Testing whether energies add for a sech-type well on the line

(a) A particle on the line has H = −d²/dx² + V with V = −2 sech²x − 60 sech⁶x (ħ²/2m = 1). E₀ is its lowest energy. The ground state has no node, so work among even states. Put y = sech²x ∈ (0, 1], so that y′ = −2y tanh x, tanh²x = 1 − y and V = −2y − 60y³. Let e₁ and e₂ be the corresponding energies with V replaced by V₁ = −2y and by V₂ = −60y³. Prove or refute the claim E₀ ≥ e₁ + e₂.
(b) As in (a), with V = −16 sech²x − 60 sech⁶x (which becomes −16y − 60y³) and V₁ = −16y.

Bounds are rounded outwards (lower ones down, upper ones up). Percentages and bounds on e₁ + e₂ come from the rounded numbers as printed.

(a) Adding the two Hamiltonians counts the kinetic energy twice, so the claim is not automatic. For real W(x), integrating ‖ψ′ + Wψ‖² by parts gives H = A†A + U, with A = d/dx + W and U = V + W′ − W². As A†A ≥ 0, H ≥ inf U, and a number lies under U if the difference can be written with no negative term.

For V₁. With W = a tanh x, U = −a² + (a² + a − 2)y, and inf U is largest near a = 1.00. For W = tanh x,
  W′ = y and W² = 1 − y
  U = −1
so e₁ ≥ −1.

For V₂. With W = (a + by) tanh x, U = −a² + (a² − 2ab + a − 2b)y + (2ab − b² + 3b)y² + (b² − 60)y³, and inf U is largest near a = 5.76 and b = 6.42. For W = (17/3 + 13y/2) tanh x,
  W′ = 39y²/2 − 22y/3 and W² = 289/9 + 374y/9 − 377y²/12 − 169y³/4
  U = −289/9 − 440y/9 + 611y²/12 − 71y³/4
  U + 287/6 = 283/18 − 440y/9 + 611y²/12 − 71y³/4 = (1 − y)[(71/4)(y − 199/213)² + 65/284] ≥ 0
so e₂ ≥ −287/6 > −47.84.

For V. The state ψ = (sech x)^a has ⟨yⁿ⁺¹⟩/⟨yⁿ⟩ = 2(a + n)/(2a + 2n + 1), and kinetic energy a²/(2a + 1). So ⟨H⟩ = a²/(2a + 1) − 4a/(2a + 1) − 480a(a + 1)(a + 2)/((2a + 1)(2a + 3)(2a + 5)), which has a minimum near a = 11.6, and a = 12 gives E₀ ≤ 144/25 − 48/25 − 23296/435 < −49.71.

So E₀ ≤ −49.71 < −48.84 ≤ e₁ + e₂, and the claim is false. Numerically (uncertified) e₁ ≈ −1.000, e₂ ≈ −47.815 and E₀ ≈ −49.732, so the sum is off by 7.5% of the zero-point energy (12.3).

(b) For V₁. With W = a tanh x, U = −a² + (a² + a − 16)y, and inf U is largest near a = 3.53. For W = (88/25) tanh x,
  W′ = 88y/25 and W² = 7744/625 − 7744y/625
  U = −7744/625 − 56y/625
  U + 312/25 = 56/625 − 56y/625 = (56/625)(1 − y) ≥ 0
so e₁ ≥ −312/25 = −12.48.

For V₂. With W = ay tanh x, U = −2ay + (3a − a²)y² + (a² − 60)y³, and inf U is largest near a = 11.9. For W = 12y tanh x,
  W′ = 36y² − 24y and W² = 144y² − 144y³
  U = −24y − 108y² + 84y³
  U + 387/8 = 387/8 − 24y − 108y² + 84y³ = (y − 19/20)²(258/5 + 84y) + (903/500 − 177y/100) ≥ 0
so e₂ ≥ −387/8 > −48.38.

For V. The state ψ = (sech x)^a has ⟨yⁿ⁺¹⟩/⟨yⁿ⟩ = 2(a + n)/(2a + 2n + 1), and kinetic energy a²/(2a + 1). So ⟨H⟩ = a²/(2a + 1) − 32a/(2a + 1) − 480a(a + 1)(a + 2)/((2a + 1)(2a + 3)(2a + 5)), which has a minimum near a = 12.2, and a = 12 gives E₀ ≤ 144/25 − 384/25 − 23296/435 = −27472/435 < −63.15.

So E₀ ≤ −63.15 < −60.86 ≤ e₁ + e₂, and the claim is false. Numerically (uncertified) e₁ ≈ −12.469, e₂ ≈ −47.815 and E₀ ≈ −63.164, so the sum is off by 23% of the zero-point energy (12.8).